Building a superpotential for a Jaffe halo, one function at a time

In the continuum in three dimensions, H = −½∇² + V(r) (ħ = 1, unit mass), with V(r) = −50 ln(1 + 1/r). Bound the lowest level E with ℓ = 0 and with ℓ = 1 by factorizing H. Errors are relative to the binding energy.

Bounds are rounded outwards (lower ones down, upper ones up). Errors come from the printed numbers, unless stated otherwise.

For ℓ = 0 and any φ(r), let A = d/dr − 1/r + φ. On reduced radial functions H = ½A†A + L, where L = V + ½(φ′ + 2φ/r − φ²), so E ≥ inf L (Barta), as A†A ≥ 0. If the solution of Au = 0 has a finite norm and energy, it gives the upper bound ⟨L⟩. Maximizing inf L is a convex problem. Of 27 candidate terms, each step adds the one that does best and can be rounded and proved in interval arithmetic, with near ties going to the shorter formula. A few of the others, picked by rank, are compared with it, using unrounded and uncertified optima. The tables give each step's bounds, L at a few radii, and the time to round and prove the lower bound. Errors are measured from the middle of the node count's interval.

1. Alone, a constant leaves an error of 11%. Using 1/(0.5 + r) instead would make it 1.7 times as large, and using e^(−2r) instead would make it 1.8 times as large. With φ = 7, L = 7/r − 24.5 − 50 ln(1/r + 1) ≥ −79.9, tightest at r ≈ 0.16. Here u = r exp(−7r).
2. Adding 1/(0.2 + r) removes 97% of the error. That gain would be 95% as large with e^(−5r), 87% with r/(0.25 + r²) and under 1% with 1/r. With φ = 11.2 − 1.887/(0.2 + r), L = 11.2/r − 62.72 − 1.887/(r(0.2 + r)) + 21.1344/(0.2 + r) − 50 ln(1/r + 1) − 0.8368845/(0.2 + r)² ≥ −72.37, tightest at r ≈ 0.098 and 0.32. Here u = r (0.2 + r)^(1.887) exp(−11.2r).
3. Adding r/√(0.0025 + r²) removes 79% of the error. That gain would be 87% as large with r/(0.01 + r²), 50% with r e^(−400r²) and under 1% with 1/r. With φ = 10 − 1.853/(0.2 + r) + 1.0883r/√(0.0025 + r²), φ′ = 1.853/(0.2 + r)² + 21.766/(1 + 400r²)^(3/2) and L ≥ −72.165, tightest at r ≈ 0.097 and 0.25.
4. Adding r e^(−4r²) removes 40% of the error. That gain would be 78% as large with r/√(0.04 + r²). With φ = 10.43 − 1.931/(0.2 + r) + 0.973r/√(0.0025 + r²) − 0.688r e^(−4r²), φ′ = 1.931/(0.2 + r)² + 19.46/(1 + 400r²)^(3/2) + 0.688(8r² − 1)e^(−4r²) and L ≥ −72.143, tightest at r ≈ 0.080 and 0.24.
5. Adding r/√(0.04 + r²) removes 33% of the error. That gain would be 92% as large with r e^(−5r). With φ = 10.67 − 1.988/(0.2 + r) + 1.03r/√(0.0025 + r²) − 0.47r e^(−4r²) − 0.2654r/√(0.04 + r²), φ′ = 49.7/(1 + 5r)² + 20.6/(1 + 400r²)^(3/2) + 0.47(8r² − 1)e^(−4r²) − 1.327/(1 + 25r²)^(3/2) and L ≥ −72.132, tightest at r ≈ 0.11 and 0.28.

A validated node count gives −72.1097324 < E < −72.1097322.
step | lower | error | upper | error | L(0.03) | L(0.11) | L(0.2) | L(0.33) | L(0.6) | time
1 | −79.9 | 11% | −70.7 | 2.0% | 32.0 | −76.4 | −79.1 | −73.0 | −61.9 | 4 ms
2 | −72.37 | 0.36% | −72.1039 | 0.0081% | −63.60 | −72.35 | −72.29 | −72.36 | −71.92 | 20 ms
3 | −72.165 | 0.077% | −72.10937 | 0.00050% | −72.117 | −72.161 | −72.155 | −72.115 | −71.415 | 50 ms
4 | −72.143 | 0.046% | −72.109675 | 0.000079% | −72.108 | −72.127 | −72.135 | −72.109 | −72.060 | 0.1 s
5 | −72.132 | 0.031% | −72.109686 | 0.000064% | −72.094 | −72.131 | −72.124 | −72.127 | −72.119 | 0.2 s

Refitting without one term multiplies the final unrounded error by 30 (a constant), 28 (1/(0.2 + r)), 10 (r/√(0.0025 + r²)), 1.8 (r e^(−4r²)) and 1.6 (r/√(0.04 + r²)). At step 5 the dual optimum (uncertified), the lowest-energy distribution that these terms can't rule out, puts probabilities 0.019, 0.392, 0.564 and 0.025 at r ≈ 0.0279, 0.110, 0.278 and 0.693. Its ⟨r⟩ ≈ 0.218 and ⟨V⟩ ≈ −92.9 compare with the true 0.217 and −92.8.

For ℓ = 1, L = V + ½(φ′ + 4φ/r − φ²).

1. Alone, a constant leaves an error of 6.3%. Using 1/(1 + r) instead would make it 1.8 times as large, and using e^(−r) instead would make it 2.0 times as large. With φ = 6, L = 12/r − 18 − 50 ln(1/r + 1) ≥ −51.4, tightest at r ≈ 0.32. Here u = r² exp(−6r).
2. Adding 1/(0.2 + r) removes 94% of the error. That gain would be 99% as large with r/√(0.25 + r²). With φ = 8.8 − 1.61/(0.2 + r), L = 17.6/r − 38.72 − 3.22/(r(0.2 + r)) + 14.168/(0.2 + r) − 50 ln(1/r + 1) − 0.49105/(0.2 + r)² ≥ −48.53, tightest at r ≈ 0.38. Here u = r² (0.2 + r)^(1.61) exp(−8.8r).
3. Adding r/√(1 + r²) removes 95% of the error. That gain would be 99% as large with e^(−r). With φ = 8.05 − 1.4085/(0.2 + r) + 1.178r/√(1 + r²), L = 16.1/r − 32.40125 + 2.945/√(1 + r²) − 9.4829r/√(1 + r²) − 2.817/(r(0.2 + r)) + 11.338425/(0.2 + r) − 50 ln(1/r + 1) − 0.693842r²/(1 + r²) + 1.659213r/((0.2 + r)√(1 + r²)) − 0.287686125/(0.2 + r)² − 0.589r²/(1 + r²)^(3/2) ≥ −48.3612, tightest at r ≈ 0.21 and 0.49.

A validated node count gives −48.3515509 < E < −48.3515508.
step | lower | error | upper | error | L(0.1) | L(0.24) | L(0.38) | L(0.56) | L(0.9) | time
1 | −51.4 | 6.3% | −47.94 | 0.85% | −17.9 | −50.1 | −50.9 | −47.8 | −42.0 | 6 ms
2 | −48.53 | 0.37% | −48.3493 | 0.0047% | −48.18 | −48.33 | −48.53 | −48.29 | −47.30 | 20 ms
3 | −48.3612 | 0.020% | −48.351512 | 0.000080% | −48.073 | −48.3606 | −48.3601 | −48.3599 | −48.3007 | 70 ms

At step 3 the dual optimum (uncertified), the lowest-energy distribution that these terms can't rule out, puts probabilities 0.32 and 0.68 at r ≈ 0.20 and 0.49. Its ⟨r⟩ ≈ 0.397 and ⟨V⟩ ≈ −66.5 compare with the true 0.399 and −66.4.

These factorizations alone put the excitation energy between 23.748 and 23.781.